Quenched free energy of a disordered monomer–dimer gas on a ladder

Dimers cover bonds of an infinite two-leg ladder without sharing sites. A step adds a rung, with weight u for a dimer on it, and x for each dimer from it to the next rung. Steps are independently of type A with u = 6, B with u = 1 or C with u = 2, with probabilities 1/2, 1/4 and 1/4, and x = 2 throughout. Bound γ = lim ⟨ln Z⟩/N = −βf per step.

Bounds are rounded outwards (lower ones down, upper ones up), and the gaps between them come from the printed numbers.

The state is the number of dimers that reach forward, 0, 1 or 2. From the old state (row) to the new (column), the transfer matrices are A = [7 4 4; 1 2 0; 1 0 0], B = [2 4 4; 1 2 0; 1 0 0] and C = [3 4 4; 1 2 0; 1 0 0].

By Jensen, averaging Z itself bounds γ from above: (1/2)A + (1/4)B + (1/4)C = [19 16 16; 4 8 0; 4 0 0]/4 has the characteristic polynomial 4λ³ − 27λ² + 6λ + 32 and top eigenvalue 6.3115, so γ ≤ 1.8424. Multiplying each type's matrix by some c > 0 only adds ⟨ln c⟩ to γ, but can improve this annealed bound (Morita). Annealing shifts the types' frequencies to 0.6355, 0.1672 and 0.1973, and c = (4, 7, 6) counters that. It gives [88 84 84; 21 42 0; 21 0 0]/4, with eigenvalue 30.9525, and subtracting (1/2) ln 4 + (1/4) ln 7 + (1/4) ln 6 leaves γ ≤ 1.8049. Such weights on runs of 2 and 3 steps give 1.804191 and 1.8041817. From below, ln Z is convex in the entries' logarithms, so each entry may be replaced by its geometric mean: [4.1408 4 4; 1 2 0; 1 0 0] has eigenvalue 5.8598, and γ ≥ 1.7681.

End the product of matrices with the column e = (4, 1, 1), which doesn't change γ. A step M after the k steps W multiplies Z by a weighted mean of the ratios of WMe's components to We's, whatever came earlier. So the mean logarithms of the least and greatest ratio bound γ.
k = 0: Ae = (36, 6, 4): 4 to 9; Be = (16, 6, 4): 4 to 6; Ce = (20, 6, 4): 4 to 6. So ln 4 ≤ γ ≤ (1/2) ln 9 + (1/2) ln 6, or 1.386 ≤ γ ≤ 1.995.
k = 1: AAe = (292, 48, 36): 8 to 9; ABe = (152, 28, 16): 4 to 14/3; ACe = (180, 32, 20): 5 to 16/3; BAe = (112, 48, 36): 7 to 9; BBe = (72, 28, 16): 4 to 14/3; BCe = (80, 32, 20): 5 to 16/3; CAe = (148, 48, 36): 37/5 to 9; CBe = (88, 28, 16): 4 to 14/3; CCe = (100, 32, 20): 5 to 16/3. So 1.762 ≤ γ ≤ 1.903.
k = 2: AAAe = (2380, 388, 292): 97/12 to 595/73; AABe = (1240, 208, 152): 38/9 to 13/3; AACe = (1468, 244, 180): 5 to 61/12; ABAe = (1120, 208, 112): 7 to 52/7; ABBe = (680, 128, 72): 85/19 to 32/7; ABCe = (768, 144, 80): 5 to 36/7; ACAe = (1372, 244, 148): 37/5 to 61/8; ACBe = (792, 144, 88): 22/5 to 9/2; ACCe = (908, 164, 100): 5 to 41/8; BAAe = (920, 388, 292): 97/12 to 115/14; BABe = (480, 208, 152): 38/9 to 13/3; BACe = (568, 244, 180): 5 to 61/12; BBAe = (560, 208, 112): 7 to 70/9; BBBe = (320, 128, 72): 40/9 to 32/7; BBCe = (368, 144, 80): 5 to 36/7; BCAe = (632, 244, 148): 37/5 to 79/10; BCBe = (352, 144, 88): 22/5 to 9/2; BCCe = (408, 164, 100): 5 to 41/8; CAAe = (1212, 388, 292): 97/12 to 303/37; CABe = (632, 208, 152): 38/9 to 13/3; CACe = (748, 244, 180): 5 to 61/12; CBAe = (672, 208, 112): 7 to 84/11; CBBe = (392, 128, 72): 49/11 to 32/7; CBCe = (448, 144, 80): 5 to 36/7; CCAe = (780, 244, 148): 37/5 to 39/5; CCBe = (440, 144, 88): 22/5 to 9/2; CCCe = (508, 164, 100): 5 to 41/8. So 1.784 ≤ γ ≤ 1.815.

Gaps are relative to the plain annealed bound's excess over the last row's midpoint, 0.0382.
k | sequences | γ ≥ | γ ≤ | gap | time
2 | 27 | 1.784 | 1.815 | 81% | <0.01 s
3 | 81 | 1.8021 | 1.8087 | 17% | <0.01 s
4 | 243 | 1.8033 | 1.8047 | 3.7% | <0.01 s
5 | 729 | 1.80407 | 1.80438 | 0.81% | <0.01 s
6 | 2,187 | 1.804142 | 1.804205 | 0.16% | 0.01 s
7 | 6,561 | 1.804175 | 1.804190 | 0.039% | 0.04 s
8 | 19,683 | 1.8041789 | 1.8041819 | 0.0079% | 0.1 s
10 | 177,147 | 1.80418053 | 1.80418068 | 0.00039% | 0.7 s

The periodic chain ABCA = [1158 840 520; 216 160 96; 122 88 56] grows at 1.8056 per step, above γ. Long pure stretches, with eigenvalues 8.14246, 4.49396 and 5.08387, give 1.8307, above γ.